Is there a complete gap above band 4 of a simple cubic lattice with space group P23?

An atom in the infinite continuum has H = −∇² + V with

V = 5 sin x sin y sin z + 0.8 [cos(2x + z) + cos(2x − z) + cyclic].

Lengths are in units of a/2π and energies of (2πħ/a)²/2m, for a cube of side a. Reciprocal vectors G = (h, j, l) have integer entries, and |G|² = h² + j² + l². Bound Δ = min E₅(k) − max E₄(k), over the whole Brillouin zone of the primitive cell. “+ cyclic” adds the two images, under x → y → z → x, of all the terms before it in its sum.

Bounds are rounded outwards (lower ones down, upper ones up), and squared distances are rounded up. Percentages and bounds on Δ come from the printed numbers, unless marked “before rounding” or “by slope”.

Term by term V ≥ −(5×1 + 0.8×6) = −9.8, and subdividing the cell proves V ≥ v = −5.6.

Symmetry and time reversal leave 1/24 of the zone, a polyhedron with corners Γ = (0, 0, 0), X = (1/2, 0, 0), M = (1/2, 1/2, 0), M′ = (1/2, 0, 1/2) and R = (1/2, 1/2, 1/2), where |k|² ≤ 3/4. Plane waves up to a cutoff give upper bounds. On the rest H(k) ≥ d(G) = (|G| − |k|max)² − 5.6. If every d exceeds 0.1, subtracting Σ V|G⟩⟨G|V/(d − 0.1) over them (Schur) gives a lower matrix, whose levels below 0.1 are lower bounds at every k. Where a coarse search puts the edges, the two matrices give:

G² up to | waves | least d | E₄ at X | E₅ at Γ
3 | 27 | (√4 − 0.866)² − 5.6 ≈ −4.3 | ≤ −0.25, no lower bound | ≤ 0.66, no lower bound
6 | 81 | (√8 − 0.866)² − 5.6 ≈ −1.7 | ≤ −0.87, no lower bound | ≤ 0.13, no lower bound
10 | 147 | (√11 − 0.866)² − 5.6 ≈ 0.4 | [−7.09, −0.99] | [−4.67, 0.04]
16 | 257 | (√17 − 0.866)² − 5.6 ≈ 5.0 | [−1.072, −1.042] | [−0.031, −0.007]
22 | 461 | (√24 − 0.866)² − 5.6 ≈ 10.7 | [−1.0528, −1.0512] | [−0.0160, −0.0147]

With 461 waves, the symmetry points and corners show that Δ ≤ −0.01 + 1.06 = 1.05:

k | levels for V = 0 | lower bands, roughly | E₄ | E₅
Γ | 0, 1 (×6) | −1.4, −1.1, −1.1 | [−1.09, −1.08] | [−0.02, −0.01]
X | 1/4 (×2), 5/4 (×8) | −1.3, −1.2, −1.1 | [−1.06, −1.05] | [0.01, 0.02]
M | 1/2 (×4), 3/2 (×8) | −1.2, −1.2, −1.1 | [−1.15, −1.14] | [0.01, 0.02]
R | 3/4 (×8) | −1.2, −1.2, −1.2 | [−1.15, −1.14] | [−0.02, −0.01]

In between, use that H(k) − |k|² is affine in k. Cut the domain into eight cells and freeze the four lowest states of each centre. Their top Ritz value is at least E₄ and convex in k, so the corners prove E₄ ≤ −0.93:

corners (worst 6 cells) | top Ritz value there
(1/4, 0, 1/4), X, M′, (1/4, 1/4, 1/4) | −1.05, −0.93, −1.03, −1.03
(1/4, 1/4, 1/4), X, M′, (1/2, 1/4, 1/4) | −1.04, −0.93, −1.04, −1.07
(1/4, 1/4, 0), X, M, (1/4, 1/4, 1/4) | −1.05, −0.94, −1.03, −1.03
(1/4, 1/4, 1/4), X, M, (1/2, 1/4, 1/4) | −1.04, −0.94, −1.03, −1.07
Γ, X, (1/4, 0, 1/4), (1/4, 1/4, 1/4) | −0.97, −0.95, −1.05, −1.03
Γ, X, (1/4, 1/4, 0), (1/4, 1/4, 1/4) | −0.97, −0.95, −1.05, −1.03

For E₅, cut the domain afresh, and in each cell add to the lower matrix a large multiple of the projector on the centre's four lowest states. That has rank four, so the least eigenvalue μ is still at most E₅. For any point c, μ − |k − c|² is concave in k, so its least value at the corners bounds the whole cell. With rounded entries this gives E₅ ≥ −0.10:

corners (worst 6 cells) | μ there | c | squared distance to c | least difference
(1/4, 1/4, 1/4), (1/2, 1/4, 1/4), M, R | −0.01, 0.00, 0.00, −0.04 | (0.45, 0.45, 0.29) | 0.09, 0.05, 0.09, 0.05 | −0.10
(1/4, 1/4, 1/4), (1/2, 1/4, 1/4), M′, R | −0.01, 0.00, 0.00, −0.04 | (0.45, 0.29, 0.45) | 0.09, 0.05, 0.09, 0.05 | −0.10
Γ, X, (1/4, 0, 1/4), (1/4, 1/4, 1/4) | −0.05, 0.00, 0.00, −0.01 | (0.2, 0.05, 0.05) | 0.05, 0.10, 0.05, 0.09 | −0.10
Γ, X, (1/4, 1/4, 0), (1/4, 1/4, 1/4) | −0.05, 0.00, 0.00, −0.01 | (0.2, 0.05, 0.05) | 0.05, 0.10, 0.05, 0.09 | −0.10
(1/4, 1/4, 0), X, M, (1/4, 1/4, 1/4) | 0.00, −0.01, −0.01, −0.01 | (0.44, 0.25, 0.06) | 0.04, 0.07, 0.07, 0.08 | −0.09
(1/4, 1/4, 1/4), X, M, (1/2, 1/4, 1/4) | −0.01, −0.01, −0.01, 0.00 | (0.44, 0.25, 0.06) | 0.08, 0.07, 0.07, 0.04 | −0.09

Conversely, E₄ ≥ −1.0528 at X and E₅ ≤ −0.0147 at Γ, so Δ ≤ 1.0381. The slack is the distance to that, as a share of its size. Now bisect the worst cell repeatedly, each half keeping its parent's bound if that is better. Here the corner values and distances aren't rounded. For comparison, the last column uses only that √(E + 5.6) has slope at most 1 in k, with at least as many cells.

cells | max E₄ ≤ | min E₅ ≥ | Δ ≥ | slack | time | Δ ≥, by slope
2 + 2 | −0.81 | −0.27 | 0.54 | 48% | 1.4 s | −3.11
8 + 8 | −0.93 | −0.09 | 0.84 | 19% | 6.8 s | −1.51
40 + 40 | −1.030 | −0.036 | 0.994 | 4.2% | 39 s | −0.59
200 + 200 | −1.0507 | −0.0170 | 1.0337 | 0.42% | 180 s | 0.05

So 1.0337 ≤ Δ ≤ 1.0381, and the gap is complete. Before rounding, the cutoff's uncertainty in the two levels behind the upper bound makes up 66% of this interval. The cells that could still hold the edges are too spread out to locate them.

The same proof at other depths gives:

V scaled by | max E₄ | min E₅ | Δ
0.25 | [0.87, 0.88] | [0.81, 0.82] | [−0.07, −0.05]
0.5 | [0.34, 0.35] | [0.68, 0.69] | [0.33, 0.35]
0.75 | [−0.32, −0.31] | [0.38, 0.40] | [0.69, 0.72]
1 | [−1.0528, −1.0507] | [−0.0170, −0.0147] | [1.0337, 1.0381]

The gap opens between 0.25 and 0.5 times this depth.